Proving the ground-state spin of a seven-site cluster with 11 bonds as a hopping varies

The seven sites have one orbital each, and the 11 bonds are 1–2–3–4–5–6, 1–3, 1–6, 2–5, 3–6, 3–7 and 5–7. The Hamiltonian is H = −t Σ hᵢⱼ + U Σ nᵢ↑nᵢ↓, where hᵢⱼ = Σσ (c†ᵢσ cⱼσ + h.c.) hops along a bond. Here t = 1 and U = 4, so energies are in units of t.

Let H(λ) be this Hamiltonian with the hopping on 1–3 multiplied by λ. E(S) is the finite model's lowest energy with seven electrons and total spin S. Which spin is lowest at each point of 0.8 ≤ λ ≤ 2?

Lower bounds are rounded down, intervals where the spin is proved are rounded inwards, and those that contain a crossing outwards. Percentages come from the printed intervals.

Values on a grid prove nothing in between, but each E is a minimum of functions linear in λ, and so is concave. It therefore lies above the chord through any two lower bounds, between their points, and below the straight line ⟨H(λ)⟩ of any one trial state, whose slope is that state's hopping energy on the scaled bonds per unit λ. The lower bounds below come from verified Cholesky factorizations (the numbers of multiplets are 784 for S = 1/2 and 392 for S = 3/2; 1.2 s in all), and the lines from the lowest state at each point, rounded upwards.

λ | E(1/2) ≥ | line above E(1/2) | E(3/2) ≥ | line above E(3/2) | other spins ≥
0.8 | −4.3324 | −4.171 − 0.2015λ | −4.1270 | −3.707 − 0.5249λ | −3.2550
1.18 | −4.4558 | −3.8509 − 0.5125λ | −4.4514 | −3.0892 − 1.1543λ | −3.3443
1.2 | −4.4664 | −3.8156 − 0.5422λ | −4.4747 | −3.0609 − 1.1781λ | −3.3508
1.4 | −4.6094 | −3.3502 − 0.8993λ | −4.7298 | −2.8303 − 1.3567λ | −3.4317
2 | −5.3848 | −2.1931 − 1.5957λ | −5.6283 | −2.4335 − 1.5973λ | −3.9395

The lines above E(3/2) from λ = 1.4 and 2 meet at λ ≈ 1.64921, at a height of −5.0678. The nearest rival chord, under E(1/2), is at −4.9315 there and clears both ends too, so S = 3/2 on that whole interval. Between λ = 1.18 and 1.2, the chord under E(3/2) minus the line −3.8509 − 0.5125λ above E(1/2) goes from 0.00425 to −0.0088, which gives S = 1/2 from 1.18 up to 1.1865. Between λ = 1.4 and 1.2, the chord under E(1/2) minus the line −2.8303 − 1.3567λ above E(3/2) goes from 0.12028 to −0.00806, which gives S = 3/2 from 1.4 down to 1.213. The points were chosen one at a time, each near the middle of a long stretch that was still open. Using every interval's chords and the lines from its two ends, they decide this much:

point added | proved | share of the range left open
0.8 and 2 | S = 1/2 on (0.8, 0.99); S = 3/2 on (1.67, 2) | 57%
1.4 | S = 1/2 on (0.8, 1.05); S = 3/2 on (1.27, 2) | 18%
1.2 | S = 1/2 on (0.8, 1.174); S = 3/2 on (1.191, 2) | 1.4%
1.18 | S = 1/2 on (0.8, 1.1865); S = 3/2 on (1.1873, 2) | 0.067%

The doublet and the quartet cross somewhere in 1.1865 ≤ λ ≤ 1.1873. At λ = 1.18 their lines' slopes are −0.5125 and −1.1543, so raising λ favours the quartet.